Enclosing the natural occupation numbers of sulfuryl chloride

Sulfuryl chloride, Cl₂O₂S, has the SMILES ClS(Cl)(=O)=O, whose order numbers its heavy atoms. The conformer taken has these (x, y, z) in Å and their images under x → −x and y → −y: Cl1 (0, 1.56, 1.04), S2 (0, 0, −0.23), O4 (1.25, 0, −0.92). Ĥ is the Coulomb Hamiltonian of 10 electrons (56 more are frozen) in 9 orbitals: 14a₁² 8b₂² 9b₂² 7b₁² 3a₂² of Hartree–Fock (RHF) in cc-pVDZ, and the span of their 4 most occupied MP2 natural virtuals. Its rounded integrals define a finite-basis problem, not the continuum one. Energies are in mEh, with totals counted from E(RHF) = −1466.139 Eh. The Fock levels are 14a₁ −546, 8b₂ −520, 9b₂ −503, 7b₁ −502, 3a₂ −502, 15a₁ 154 (38% on S2), 10b₂ 282 (50% on S2), 8b₁ 447 and 16a₁ 456. Percentages are uncertified weights of orbitals on atoms and, below, of vectors in excitations i → a of the RHF determinant (only the largest are listed).

ψ is the lowest of 1374 ¹A₁ states (in C₂v), and n₁ ≥ … ≥ n₉ are the eigenvalues of its spin-summed one-electron density matrix. Given sharp floors L under its energy and β under the next level, bound them from the energies E and occupations of trial states φ: the normalized Møller–Plesset wavefunctions through a given order. Bounds are rounded outwards. Widths are taken from the printed bounds; other table entries, intermediate steps and diagnostics use unrounded values.

As an exception, sums of occupations come from their rounded bounds. The margin (±) from Weyl's inequality is rounded up.

The second ¹A₁ level (89% 14a₁ → 15a₁), rounded down, is β = 409. A verified Cholesky factorization of Ĥ − β plus a rank-one term proves that only ψ lies below it (this step needs the whole matrix, and is not timed below). A converged Temple bound gives L ≈ −30.736. By Eckart, the angle between φ and ψ has sin²θ ≤ (E − L)/(β − L). Half of any orbital's occupation is a probability, sin²α, and no measurement separates two states by more than their angle, so α moves by at most θ. By min–max this holds for each n_k.

Order 2 lies 0.22552 above L, so θ ≤ arcsin √(0.22552/439.736) ≈ 0.02265. Its n₆ = 0.0149 has α = 0.0864, so ψ's lies between 2 sin²(0.0864 − θ) and 2 sin²(0.0864 + θ), in [0.008, 0.024]. Its n₅ = 1.9840 has α = 1.4812, so ψ's lies between 2 sin²(1.4812 − θ) and 2 sin²(1.4812 + θ), in [1.974, 1.992]. Weyl's inequality with the trace distance gives only n₆ = 0.0149 ± 0.0453, which does not even prove it positive. The last column divides by the uncertified true n₆ = 0.0178.
φ | dimension | ms to find φ | E − L | θ ≤ | true θ (uncertified) | n₅ of φ | of ψ | n₆ of φ | of ψ | width/n₆
RHF | 1 | <0.1 | 30.7 | 0.268 | 0.16 | 2 | [1.860, 2] | 0 | [0, 0.140] | 7.9
order 1 | 67 | 2 | 2.15 | 0.0701 | 0.044 | 1.9895 | [1.959, 2] | 0.0094 | [0, 0.039] | 2.2
order 2 | 720 | 3 | 0.226 | 0.0227 | 0.015 | 1.9840 | [1.974, 1.992] | 0.0149 | [0.008, 0.024] | 0.90
order 3 | 1328 | 4 | 0.0274 | 0.00789 | 0.0052 | 1.9823 | [1.9792, 1.9852] | 0.0169 | [0.0140, 0.0199] | 0.33
order 4 | 1374 | 4 | 0.00351 | 0.00283 | 0.0019 | 1.9819 | [1.9807, 1.9830] | 0.0175 | [0.0164, 0.0186] | 0.12
order 6 | 1374 | 6 | 6.22×10⁻⁵ | 0.000377 | 0.00025 | 1.9817 | [1.98156, 1.98186] | 0.0178 | [0.01765, 0.01795] | 0.017

With order 6's θ ≤ 0.000377:
occupation | φ's natural orbital | in φ | α | in ψ
n₁ | 100% 3a₂ | 1.99404 | 1.51619 | [1.99396, 1.99413]
n₂ | 77% 9b₂ | 1.99346 | 1.51360 | [1.99337, 1.99355]
n₃ | 100% 7b₁ | 1.99238 | 1.50902 | [1.99228, 1.99247]
n₄ | 100% 14a₁ | 1.98899 | 1.49653 | [1.98887, 1.98910]
n₅ | 77% 8b₂ | 1.98171 | 1.47502 | [1.98156, 1.98186]
n₆ | 100% 15a₁ | 0.01780 | 0.09448 | [0.01765, 0.01795]
n₇ | 100% 10b₂ | 0.01634 | 0.09052 | [0.01620, 0.01648]
n₈ | 100% 8b₁ | 0.00874 | 0.06617 | [0.00864, 0.00885]
n₉ | 100% 16a₁ | 0.00653 | 0.05717 | [0.00644, 0.00662]

The weak occupations, from n₆ on, add up to [0.04893, 0.04990], while 10 less the others gives [0.0488, 0.0500]. Provably none lies between 0.02 and 1.98, a common rule for choosing active orbitals. Lowering L by 0.1 would widen n₆ to [0.012, 0.024], by 1 to [0.004, 0.041] and by 10 to [0, 0.117].